Error bounds on the valence population of Mg in triplet MgGe

MgGe has a bond of 2.60 Å, with z pointing from Mg to Ge. Ĥ is the Coulomb Hamiltonian of 6 electrons (38 more are frozen) in 8 orbitals: 10σ² 11σ² 5π² of Hartree–Fock (ROHF) in cc-pVTZ, and the 4 virtual combinations closest to the ANO-RCC-MB space. Its rounded integrals define a finite-basis problem, not the continuum one. Energies are in mEh, with totals counted from E(ROHF) = −2274.977 Eh. The spin-averaged Fock levels are 10σ −553 (81% on Ge), 11σ −271 (63% on Mg), 5π −96 (90% on Ge), 12σ 3 (59% on Mg), 6π 89 (90% on Mg) and 13σ 235 (59% on Mg). Percentages are uncertified weights of orbitals on atoms and, below, of vectors in excitations i → a of the ROHF determinant (only the largest are listed).

ψ is the lowest of 384 ³A₂ states (in C₂v), and A is the valence population of Mg, the number of electrons in its atomic orbitals. Operators are projected on these states. Atomic orbitals are the valence ANO-RCC-MB functions, projected on the active orbitals and Löwdin-orthogonalized. Enclose ⟨A⟩ in ψ from the means E, a and standard deviations σ, Δ of Ĥ, A in trial states φ: Ritz vectors in the Hartree–Fock determinant's Krylov spaces. A sharp floor under the second level may be used. Bounds are rounded outwards. Widths are taken from the printed bounds; other table entries, intermediate steps and diagnostics use unrounded values.

As an exception, ratios quoted in the text come from the printed numbers. Bounds on sin θ are rounded up, and the worst-case cos θ down.

The one-electron matrix of A has the rounded eigenvalues 0 (×4), 1 (×4). Filling the unrounded ones from either end with 4 up spins and 2 down spins gives A₋ = 0 ≤ A ≤ A₊ = 6. Shell by shell, ROHF gives 2×0.1884 (10σ) + 2×0.6256 (11σ) + 2×0.1022 (5π) ≈ 1.832. The determinant's Δ² = 2×0.375² (11σ → 12σ) + 2×0.316² (10σ → 13σ) + 2×0.303² (5π → 6π) + 2×0.214² (11σ → 13σ) + 2×0.0712² (10σ → 12σ) ≈ 0.875², and its σ² = 148² is 21% 11σ² → 12σ², 15% 11σ² → 6π² and 12% 11σ 5π → 12σ 6π. The second ³A₂ level (80% 11σ → 12σ), rounded down, is β = 31. A verified Cholesky factorization of Ĥ − β plus a rank-one term proves that only ψ lies below it (this step needs the whole matrix, and is not timed below).

Write ψ = φ cos θ + χ sin θ, with χ ⊥ φ. Any admixture of levels above β adds to the spread of φ's energy, so (Temple, Eckart) tan θ ≤ σ/(β − E), which for Krylov 4 is 38.15/(31 + 46.0): at worst, sin θ = 0.444 and cos θ = 0.8960. If B ⪰ 0 has mean b in φ, Cauchy–Schwarz gives ⟨B⟩ ≥ ⟨ψ|B|φ⟩²/b ≥ (b cos θ − Δ sin θ)²/b for a positive bracket (Weinhold). Here a = 1.879 and Δ = 0.7168. For B = A the bracket is 1.879×0.8960 − 0.7168×0.444 = 1.365, so ⟨A⟩ ≥ 1.365²/1.879 ≈ 0.99. For B = 6 − A the bracket is 4.121×0.8960 − 0.7168×0.444 = 3.374, so ⟨A⟩ ≤ 6 − 3.374²/4.121 ≈ 3.24.

The same steps for each trial state, with the milliseconds taken to find it, give:
φ | dimension | ms | E | σ | a | Δ | sin θ ≤ | lower | upper
ROHF | 1 | <0.1 | 0.0 | 148 | 1.832 | 0.875 | 0.979 | A₋ | A₊
Krylov 2 | 2 | 0.3 | −35.5 | 78.4 | 1.851 | 0.738 | 0.763 | 0.21 | 4.92
Krylov 4 | 4 | 0.4 | −46.0 | 38.2 | 1.879 | 0.717 | 0.444 | 0.99 | 3.24
Krylov 6 | 6 | 0.6 | −48.2 | 22.8 | 1.890 | 0.720 | 0.277 | 1.38 | 2.58
Krylov 8 | 8 | 0.8 | −49.2 | 10.8 | 1.896 | 0.726 | 0.134 | 1.67 | 2.16
Krylov 12 | 12 | 1 | −49.5 | 3.06 | 1.889 | 0.728 | 0.0381 | 1.83 | 1.96
Krylov 16 | 16 | 1 | −49.5 | 0.753 | 1.887 | 0.727 | 0.00936 | 1.872 | 1.901
Krylov 24 | 24 | 2 | −49.5 | 0.0122 | 1.88673 | 0.727 | 0.000153 | 1.88651 | 1.88696

The ROHF value, 1.832316, is first excluded by Krylov 16, and Krylov 24 proves that correlation in this space raises ⟨A⟩ by 0.05419 to 0.05465. The net charge on Mg, 2 − ⟨A⟩, lies in [0.11304, 0.11349]. The width at Krylov 24 is 0.83% of 0.0544, the distance from ROHF's 1.8323 to the uncertified true 1.8867.

Diagonalization (uncertified) gives E₀ = −49.48 and ⟨A⟩ = 1.886731, and locates the slack. For some of the trial states, the table compares the bound on sin θ that an exact E₀ would allow with the true value, and then shows what the error χ is made of and how much it changes ⟨A⟩:
φ | E − E₀ | Eckart's √((E − E₀)/(β − E₀)) | true sin θ | χ | unsigned cosine of χ and (A − a)φ | linear term, sin 2θ ⟨χ, Aφ⟩ | ⟨A⟩ − a
Krylov 4 | 3.5 | 0.21 | 0.16 | 76% singles | 0.031 | 0.0071 | 0.0082
Krylov 6 | 1.3 | 0.13 | 0.099 | 84% singles | 0.025 | −0.0036 | −0.0033
Krylov 8 | 0.32 | 0.063 | 0.050 | 87% singles | 0.12 | −0.0089 | −0.0089
Krylov 12 | 0.019 | 0.016 | 0.011 | 71% singles | 0.15 | −0.0024 | −0.0024
Krylov 16 | 0.0014 | 0.0043 | 0.0031 | 68% singles | 0.0032 | −1.4×10⁻⁵ | −1.3×10⁻⁵

At Krylov 6, the bound on sin θ is 2.8 times the truth: it allows for an error only 80.5 above E₀, while the root-mean-square excitation is 231.

With Krylov 24's sin θ ≤ 0.000153, other observables are bounded too:
observable | range | ROHF | a | Δ | lower | upper
spatial extent, Σr² over the 6 active electrons, about the centre of nuclear charge (in a₀²) | [54, 198] | 80.651 | 83.921 | 17.5 | 83.915 | 83.927
spin population of Ge, n↑ − n↓ on that atom for the largest S_z | [−2, 4] | 1.7956 | 1.87206 | 0.747 | 1.87182 | 1.87229

Varying Mg–Ge, with new orbitals, Krylov 24 gives:
Mg–Ge | β − E | σ | sin θ ≤ | range | a | Δ | lower | upper
2.30 Å | 81 | 0.0124 | 0.000153 | [0, 6] | 1.89129 | 0.789 | 1.89104 | 1.89153
2.60 Å | 80 | 0.0122 | 0.000153 | [0, 6] | 1.88673 | 0.727 | 1.88651 | 1.88696
3.00 Å | 82 | 0.0125 | 0.000154 | [0, 6] | 1.89861 | 0.619 | 1.89841 | 1.89880
3.50 Å | 84 | 0.00807 | 9.64×10⁻⁵ | [0, 6] | 1.94532 | 0.449 | 1.94523 | 1.94542
4.20 Å | 90 | 0.00215 | 2.38×10⁻⁵ | [0, 6] | 1.987302 | 0.244 | 1.987290 | 1.987314

So ⟨A⟩ is lower at 2.60 Å than at any other value shown.